Blume–Capel model on the rectangular lattice, with J₁, J₂, J₃ and D

The infinite rectangular lattice consists of the integer points (x, y), with metric R² = x² + 2y². Each site has a spin S = 0 or ±1, and H = Σ J SᵢSⱼ + Σ D Sᵢ², counting each pair once, with couplings labelled by symmetry class.

class | R² | example | pairs per site
1 | 1 | (0,0) to (1,0) | 1
2 | 2 | (0,0) to (0,1) | 1
3 | 3 | (0,0) to (1,1) | 2

Bound the ground-state energy per site, E₀, for (J₁, J₂, J₃, D) = (−12, −8, 5, 10) and (6, 5, 4, 9).

With spatial averages Q = ⟨S²⟩ and C = ⟨SᵢSⱼ⟩, the energy per site is E = J₁C₁ + J₂C₂ + 2J₃C₃ + DQ. An inequality that holds in every state of a small cluster can be averaged over all the cluster's symmetry images. That makes it a linear constraint on these moments in any configuration, periodic or not. Below, a, b, c, … are the values on a cluster's sites, in order, and brackets give the classes of their pairs. Each step adds a constraint that the last optimum violates, and minimizes E again. The steps were picked from a wider search, with the final certificate known.

For (−12, −8, 5, 10), E = 10Q − 12C₁ − 8C₂ + 10C₃. Term by term, E ≥ −30 at the moments (Q, C₁, C₂, C₃) = (0, 1, 1, −1).
On the pair a (0,0), b (1,0) [in class 1], the integer N = a−b has ⟨N⟩ = 0 and ⟨N²⟩ = 2Q − 2C₁, so N(N−1) ≥ 0 gives L₁ = Q − C₁ ≥ 0. It was −1 at the last optimum; now linear programming gives E ≥ −20 at (1, 1, 1, −1).
On the right triangle a (0,0), b (1,0), c (0,1) [ab in class 1; ac in 2; bc in 3], (2a−b−c)(2a−b−c−1) ≥ 0 gives L₂ = 3Q − 2C₁ − 2C₂ + C₃ ≥ 0. It was −2; now E ≥ −12 at (1, 1, 0, −1).
On the sites of L₂, (3a−2b−c)(3a−2b−c−1) ≥ 0 gives L₃ = 7Q − 6C₁ − 3C₂ + 2C₃ ≥ 0. It was −1; now E ≥ −32/3 at (1, 2/3, 1/3, −1).
On the sites of L₂, −ab − ac + bc ≥ −1 in all 3³ states, so L₄ = 1 − C₁ − C₂ + C₃ ≥ 0. It was −1; now E ≥ −64/9 at (1/3, 1/9, −1/9, −1).
On (0,0), (1,1) [in class 3], a² + b² + 2ab ≥ 0 in all 3² states, so L₅ = Q + C₃ ≥ 0. It was −2/3; now E ≥ −28/5 at (3/5, 3/5, −1/5, −3/5).
On the sites of L₂, a² + b² − 2ab − ac + bc ≥ 0 in all 3³ states, so L₆ = 2Q − 2C₁ − C₂ + C₃ ≥ 0. It was −2/5; now E ≥ −4 at (1/2, 0, 1/2, −1/2).
The certificate is E + 4 = 4L₄ + 2L₅ + 4L₆, in which no term is negative. From above, a search of periodic cells suggests S = −1 where y ≡ 0 mod 2; otherwise S = +1 (2-site cell). Per cell SᵢSⱼ sums to 2 over 2, −2 over 2 and −4 over 4 pairs, and the moments are (1, 1, −1, −1), so E₀ = −4.
Relative to the ordering energy (a uniformly random configuration’s energy minus this one’s), 20/3 + 4 = 32/3, the gap went 244%, 150%, 75%, 63%, 29%, 15%, 0, and dropping one constraint reopens it to 38% (L₄), 13% (L₅) or 15% (L₆). The simpler choice of S = −1 everywhere has moments (1, 1, 1, 1), so the certificate's nonzero term is L₅ = 2, and it lies 2·2 = 4 above the lower bound.

For (6, 5, 4, 9), E = 9Q + 6C₁ + 5C₂ + 8C₃. With L₁ to L₆, E ≥ −11 at (0, −1, −1, 0).
On (0,0), (0,1) [in class 2], a² + b² + 2ab ≥ 0 in all 3² states, so L₇ = Q + C₂ ≥ 0. It was −1; now E ≥ −10 at (1, −1, −1, −1).
On the sites of L₂, b² + c² + ab + ac + 2bc ≥ 0 in all 3³ states, so L₈ = 2Q + C₁ + C₂ + 2C₃ ≥ 0. It was −2; now E ≥ −2 at (0, −1, 0, 1/2).
On the sites of L₂, a² + b² + 2ab + ac + bc ≥ 0 in all 3³ states, so L₉ = 2Q + 2C₁ + C₂ + C₃ ≥ 0. It was −3/2; now E ≥ −2/3 at (1, −1/3, −1, −1/3).
On the sites of L₂, ab + ac + bc ≥ −1 in all 3³ states, so L₁₀ = 1 + C₁ + C₂ + C₃ ≥ 0. It was −2/3; now E ≥ −2/5 at (3/5, −1/5, −3/5, −1/5).
On the sites of L₂, a² + c² + ab + 2ac + bc ≥ 0 in all 3³ states, so L₁₁ = 2Q + C₁ + 2C₂ + C₃ ≥ 0. It was −2/5; now E ≥ −1/3 at (2/3, −1/3, −1/3, −1/3).
On the rectangle a (0,0), b (1,0), c (0,1), d (1,1), add these lines, whose means follow the arrows:
  a² + b² + c² + d² → 4Q
  2(ab + cd) → 4C₁
  2(ac + bd) → 4C₂
  2(ad + bc) → 4C₃
Over 3⁴ states the least sum is 0, so L₁₂ = Q + C₁ + C₂ + C₃ ≥ 0. It was −1/3; now E ≥ 0 at (0, 0, 0, 0).
The certificate is E = 3L₅ + L₉ + 4L₁₂. Take S = −1 where x ≡ 0 mod 2; otherwise S = +1 (2-site cell). Per cell SᵢSⱼ sums to −2 over 2, 2 over 2 and −4 over 4 pairs, and the moments are (1, −1, 1, −1), so E₀ = 0.
Relative to the ordering energy, 6, the gap went 183%, 167%, 33%, 11%, 6.7%, 5.6%, 0, and dropping one constraint reopens it to 17% (L₉) or 5.6% (L₁₂). Dropping just L₅ costs nothing. The simpler choice of S = −1 everywhere has moments (1, 1, 1, 1), so the certificate's nonzero terms are L₅ = 2, L₉ = 6 and L₁₂ = 4, and it lies 3·2 + 6 + 4·4 = 28 above the lower bound.

The searches whose results were kept took 0.1 s, with candidate clusters and inequalities already listed.